Concavity between exact solutions for a sextic potential on the half-line

(a) A particle on the half-line x > 0, with ψ(0) = 0, has H = −d²/dx² + V with V = x⁶/16 + x⁴/4 − 4x²/3 (ħ²/2m = 1). E₀ is its lowest energy. Enclose E₀ using nearby potentials whose lowest states are known in closed form.
(b) As in (a), with V = 9x⁶/4 + 3x⁴/2 − 37x²/4.
(c) As in (a), with V = 9x⁶ + 3x⁴ − 75x²/4.

Bounds, including those on roots, are rounded outwards (lower ones down, upper ones up). Gaps and percentages come from the rounded numbers as printed.

(a) Writing ψ = xf(x) makes f a radial function in 3 dimensions, with ∇²f = f″ + 2f′/x and weight x².

Let λ be the coefficient of x² in V, here −4/3. The lowest level E(λ) is a minimum of linear functions, so it is concave. With φ = e^(−x⁴/16 − x²/4),
  Hφ = [(λ + 1)x² + 3/2]φ
  H(x²φ) = [(λ + 2)x⁴ + 7x²/2 − 6]φ
  H(x⁴φ) = [(λ + 3)x⁶ + 11x⁴/2 − 20x²]φ
At λ = −N − 1, H keeps polynomials of degree N in x², times φ. The N + 1 eigenfunctions so found have at most N nodes in x > 0, so they are the lowest.

N = 0, λ = −1: E = 3/2.

N = 1, λ = −2: the matrix [[3/2, −6], [−1, 7/2]] has the characteristic polynomial E² − 5E − 3/4, with lowest root 5/2 − √7, between −0.1458 and −0.1457.

N = 2, λ = −3: the matrix [[3/2, −6, 0], [−2, 7/2, −20], [0, −1, 11/2]] has the characteristic polynomial E³ − 21E²/2 + 3E/4 + 537/8, with lowest root between −2.2641 and −2.264.

The chord from N = 0 to 1 lies under the curve, so E₀ ≥ (2/3)(1.5) + (1/3)(−0.1458) ≥ 0.9514. The chord from N = 2 to 1, continued, lies over it: E₀ ≤ (5/3)(−0.1457) − (2/3)(−2.2641) ≤ 1.2666.

A trial state does better. Take f = (1 + x²)φ with φ = e^(−7x²/8), so that f′/φ = x/4 − 7x³/4. Averaging over the normalized φ², ⟨xⁿ⁺²⟩/⟨xⁿ⟩ = 2(n + 3)/7, so ⟨x²⟩ = 6/7, ⟨x⁴⟩ = 60/49, ⟨x⁶⟩ = 120/49, ⟨x⁸⟩ = 2160/343 and ⟨x¹⁰⟩ = 47520/2401. Then
  norm = ⟨x⁴ + 2x² + 1⟩ = 60/49 + 12/7 + 1 = 193/49
  kinetic = ⟨49x⁶/16 − 7x⁴/8 + x²/16⟩ = 15/2 − 15/14 + 3/56 = 363/56
  potential = ⟨x¹⁰/16 + 3x⁸/8 − 37x⁶/48 − 29x⁴/12 − 4x²/3⟩ = 2970/2401 + 810/343 − 185/98 − 145/49 − 8/7 = −11483/4802
and E₀ ≤ (363/56 − 11483/4802)/(193/49) = 78577/75656 < 1.0387.

So 0.9514 ≤ E₀ ≤ 1.0387, a gap of 3.9% of the zero-point energy (2.23). Numerically (uncertified) E₀ ≈ 0.99592. On the same scale the lower bound misses it by 2.0%, and the upper bounds 1.2666 and 1.0387 by 12% and 1.9%.

(b) Let λ be the coefficient of x² in V, here −37/4. With φ = e^(−3x⁴/8 − x²/4),
  Hφ = [(λ + 29/4)x² + 3/2]φ
  H(x²φ) = [(λ + 53/4)x⁴ + 7x²/2 − 6]φ
  H(x⁴φ) = [(λ + 77/4)x⁶ + 11x⁴/2 − 20x²]φ
At λ = −6N − 29/4, H keeps polynomials of degree N in x², times φ.

N = 0, λ = −29/4: E = 3/2.

N = 1, λ = −53/4: the matrix [[3/2, −6], [−6, 7/2]] has the characteristic polynomial E² − 5E − 123/4, with lowest root 5/2 − √37, between −3.5828 and −3.5827.

N = 2, λ = −77/4: the matrix [[3/2, −6, 0], [−12, 7/2, −20], [0, −6, 11/2]] has the characteristic polynomial E³ − 21E²/2 − 637E/4 + 4377/8, with lowest root between −10.2484 and −10.2483.

The chord from N = 0 to 1 lies under the curve, so E₀ ≥ (2/3)(1.5) + (1/3)(−3.5828) ≥ −0.1943. The chord from N = 2 to 1, continued, lies over it: E₀ ≤ (5/3)(−3.5827) − (2/3)(−10.2484) ≤ 0.8611.

A trial state does better. Take f = (1 + 7x²/2)φ with φ = e^(−7x²/4), so that f′/φ = 7x/2 − 49x³/4. Averaging over the normalized φ², ⟨xⁿ⁺²⟩/⟨xⁿ⟩ = (n + 3)/7, so ⟨x²⟩ = 3/7, ⟨x⁴⟩ = 15/49, ⟨x⁶⟩ = 15/49, ⟨x⁸⟩ = 135/343 and ⟨x¹⁰⟩ = 1485/2401. Then
  norm = ⟨49x⁴/4 + 7x² + 1⟩ = 15/4 + 3 + 1 = 31/4
  kinetic = ⟨2401x⁶/16 − 343x⁴/4 + 49x²/4⟩ = 735/16 − 105/4 + 21/4 = 399/16
  potential = ⟨441x¹⁰/16 + 273x⁸/8 − 1609x⁶/16 − 253x⁴/4 − 37x²/4⟩ = 13365/784 + 5265/392 − 24135/784 − 3795/196 − 111/28 = −1158/49
and E₀ ≤ (399/16 − 1158/49)/(31/4) = 33/196 < 0.1684.

So −0.1943 ≤ E₀ ≤ 0.1684, a gap of 6.6% of the zero-point energy (5.47). Numerically (uncertified) E₀ ≈ −0.03518. On the same scale the lower bound misses it by 2.9%, and the upper bounds 0.8611 and 0.1684 by 16% and 3.7%.

(c) Let λ be the coefficient of x² in V, here −75/4. With φ = e^(−3x⁴/4 − x²/4),
  Hφ = [(λ + 59/4)x² + 3/2]φ
  H(x²φ) = [(λ + 107/4)x⁴ + 7x²/2 − 6]φ
  H(x⁴φ) = [(λ + 155/4)x⁶ + 11x⁴/2 − 20x²]φ
At λ = −12N − 59/4, H keeps polynomials of degree N in x², times φ.

N = 0, λ = −59/4: E = 3/2.

N = 1, λ = −107/4: the matrix [[3/2, −6], [−12, 7/2]] has the characteristic polynomial E² − 5E − 267/4, with lowest root 5/2 − √73, between −6.0441 and −6.044.

N = 2, λ = −155/4: the matrix [[3/2, −6, 0], [−24, 7/2, −20], [0, −12, 11/2]] has the characteristic polynomial E³ − 21E²/2 − 1405E/4 + 8985/8, with lowest root between −15.9455 and −15.9454.

The chord from N = 0 to 1 lies under the curve, so E₀ ≥ (2/3)(1.5) + (1/3)(−6.0441) ≥ −1.0147. The chord from N = 2 to 1, continued, lies over it: E₀ ≤ (5/3)(−6.044) − (2/3)(−15.9455) ≤ 0.557.

A trial state does better. Take f = (1 + 5x²)φ with φ = e^(−5x²/2), so that f′/φ = 5x − 25x³. Averaging over the normalized φ², ⟨xⁿ⁺²⟩/⟨xⁿ⟩ = (n + 3)/10, so ⟨x²⟩ = 3/10, ⟨x⁴⟩ = 3/20, ⟨x⁶⟩ = 21/200, ⟨x⁸⟩ = 189/2000 and ⟨x¹⁰⟩ = 2079/20000. Then
  norm = ⟨25x⁴ + 10x² + 1⟩ = 15/4 + 3 + 1 = 31/4
  kinetic = ⟨625x⁶ − 250x⁴ + 25x²⟩ = 525/8 − 75/2 + 15/2 = 285/8
  potential = ⟨225x¹⁰ + 165x⁸ − 1719x⁶/4 − 369x⁴/2 − 75x²/4⟩ = 18711/800 + 6237/400 − 36099/800 − 1107/40 − 45/8 = −15777/400
and E₀ ≤ (285/8 − 15777/400)/(31/4) = −1527/3100 < −0.4925.

So −1.0147 ≤ E₀ ≤ −0.4925, a gap of 6.7% of the zero-point energy (7.81). Numerically (uncertified) E₀ ≈ −0.77354. On the same scale the lower bound misses it by 3.1%, and the upper bounds 0.5570 and −0.4925 by 17% and 3.6%.